A wire network of nine cells at flux 3/8 per square

1 2 3 4 ·
5 6 7 8 9

Equal digits mark the unit squares of one cell, and thin wires follow the cells' outlines. With f = 3/8 flux quanta per square, bound the lowest eigenvalue λ of (−i d/ds − a)², where a is the vector potential along a wire and junctions are Kirchhoff. In a superconductor, λ sets the Little–Parks shift of Tc.

Bounds are rounded outwards (lower ones down, upper ones up). Percentages come from the printed bounds.

From the picture's lower left corner, the junctions are at A(1, 2), B(2, 2), C(3, 2), D(0, 1), E(1, 1), F(2, 1), G(3, 1), H(4, 1), I(1, 0), J(2, 0), K(3, 0), L(4, 0). A ring of length P whose flux is δ from an integer costs at least (2πδ/P)². Share out each wire's kinetic energy among rings:

cells enclosed | wires | P | flux | level | share | share×level ≥
1 | AD AE DE | 4 | 3/8 | 9π²/256 | 1/2 | 0.173
2 | AB AE BF EF | 4 | 3/8 | 9π²/256 | 1/2 | 0.173
3 | BC BF CG FG | 4 | 3/8 | 9π²/256 | 1/2 | 0.173
4 | CG CH GH | 4 | 3/8 | 9π²/256 | 1/2 | 0.173
5 | DE DI EI | 4 | 3/8 | 9π²/256 | 1/2 | 0.173
6 | EF EI FJ IJ | 4 | 3/8 | 9π²/256 | 1/2 | 0.173
7 | FG FJ GK JK | 4 | 3/8 | 9π²/256 | 1/2 | 0.173
8 | GH GK HL KL | 4 | 3/8 | 9π²/256 | 1/2 | 0.173
9 | HL HL′ | 4 | 3/8 | 9π²/256 | 1/2 | 0.173
1, 2, 3, 4, 5, 6, 7, 8, 9 | AB AD BC CH DI HL′ IJ JK KL | 14 | 27/8 | 9π²/3136 | 1/2 | 0.014

No wire's shares may exceed 1 in all, and each wire collects share×level from every ring through it. The phase θ is for later.

wire | cells beside it | ℓ | θ = 2πf∫x dy | share used | cost per probability
AB | 2 | 1 | 0 | 1 | 0.173 + 0.014 = 0.187
AD | 1 | 2 | 0 | 1 | 0.173 + 0.014 = 0.187
AE | 1, 2 | 1 | −3π/4 | 1 | 0.173 + 0.173 = 0.346
BC | 3 | 1 | 0 | 1 | 0.173 + 0.014 = 0.187
BF | 2, 3 | 1 | −3π/2 | 1 | 0.173 + 0.173 = 0.346
CG | 3, 4 | 1 | −9π/4 | 1 | 0.173 + 0.173 = 0.346
CH | 4 | 2 | −3π | 1 | 0.173 + 0.014 = 0.187
DE | 1, 5 | 1 | 0 | 1 | 0.173 + 0.173 = 0.346
DI | 5 | 2 | 0 | 1 | 0.173 + 0.014 = 0.187
EF | 2, 6 | 1 | 0 | 1 | 0.173 + 0.173 = 0.346
EI | 5, 6 | 1 | −3π/4 | 1 | 0.173 + 0.173 = 0.346
FG | 3, 7 | 1 | 0 | 1 | 0.173 + 0.173 = 0.346
FJ | 6, 7 | 1 | −3π/2 | 1 | 0.173 + 0.173 = 0.346
GH | 4, 8 | 1 | 0 | 1 | 0.173 + 0.173 = 0.346
GK | 7, 8 | 1 | −9π/4 | 1 | 0.173 + 0.173 = 0.346
HL | 8, 9 | 1 | −3π | 1 | 0.173 + 0.173 = 0.346
HL′ | 9 | 3 | −15π/4 | 1 | 0.173 + 0.014 = 0.187
IJ | 6 | 1 | 0 | 1 | 0.173 + 0.014 = 0.187
JK | 7 | 1 | 0 | 1 | 0.173 + 0.014 = 0.187
KL | 8 | 1 | 0 | 1 | 0.173 + 0.014 = 0.187

The cheapest wire bounds the whole, so λ ≥ 0.187, set by AB, AD, BC, CH, DI, HL′, IJ, JK and KL. From above, London's trial state has constant modulus. If its phase winds (0, 0, 1, 0, 0, 1, 0, 1, 0) times around the cells, its loop currents 2πj obey Kirchhoff's equations, with lengths as resistances and winding − flux as the source:

4j₁ − j₂ − j₅ = −3/8
−j₁ + 4j₂ − j₃ − j₆ = −3/8
−j₂ + 4j₃ − j₄ − j₇ = 1 − 3/8
−j₃ + 4j₄ − j₈ = −3/8
−j₁ + 4j₅ − j₆ = −3/8
−j₂ − j₅ + 4j₆ − j₇ = 1 − 3/8
−j₃ − j₆ + 4j₇ − j₈ = −3/8
−j₄ − j₇ + 4j₈ − j₉ = 1 − 3/8
−j₈ + 4j₉ = −3/8

Thus j ≈ (−0.1345, −0.0648, 0.1341, −0.0264, −0.0984, 0.1161, 0.0026, 0.1353, −0.0599), and Σj×(right side) ≈ 0.3840. Times 4π², over the total length 25, this gives λ ≤ 0.6064. The windings (0, 0, 1, 0, 1, 0, 0, 1, 0) give the next-lowest value, 0.6136.

Solving on each wire gives an exact count. The levels below k² number Σ⌊kℓ/π⌋ plus the negative pivots of the Hermitian matrix with diagonal Σ cot kℓ and off-diagonals −Σexp(iθ)/sin kℓ.

Here every kℓ is below π, so only the pivots count.

k | pivots, A to L | count
0.6704 | 2.76, 2.84, 1.85, 1.16, 2.47, 3.21, 3.06, 1.24, 1.52, 1.82, 1.69, 0.0023 | 0
0.6705 | 2.76, 2.84, 1.84, 1.16, 2.47, 3.21, 3.06, 1.24, 1.52, 1.82, 1.69, −0.00025 | 1

The count gives 0.44943 ≤ λ ≤ 0.44958. The rings reach 42% of that upper bound, and London's exceeds it by 35%.

The three methods at this and other fields:

flux f | rings' bound, best shares | λ | London's bound | windings
1/20 | 0.0129 | 0.0246 to 0.0247 | 0.0249 | (0, 0, 0, 0, 0, 0, 0, 0, 0)
1/10 | 0.0515 | 0.0958 to 0.0959 | 0.0994 | (0, 0, 0, 0, 0, 0, 0, 0, 0)
1/5 | 0.122 | 0.264 to 0.265 | 0.387 | (0, 0, 0, 0, 0, 0, 1, 0, 0)
3/10 | 0.145 | 0.393 to 0.394 | 0.536 | (0, 1, 0, 0, 0, 0, 0, 1, 0)
3/8 | 0.187 | 0.44943 to 0.44958 | 0.607 | (0, 0, 1, 0, 0, 1, 0, 1, 0)
2/5 | 0.213 | 0.472 to 0.473 | 0.606 | (1, 0, 1, 0, 0, 1, 0, 1, 0)
1/2 | 0.333 | 0.430 to 0.431 | 0.564 | (0, 1, 0, 1, 1, 0, 1, 0, 1)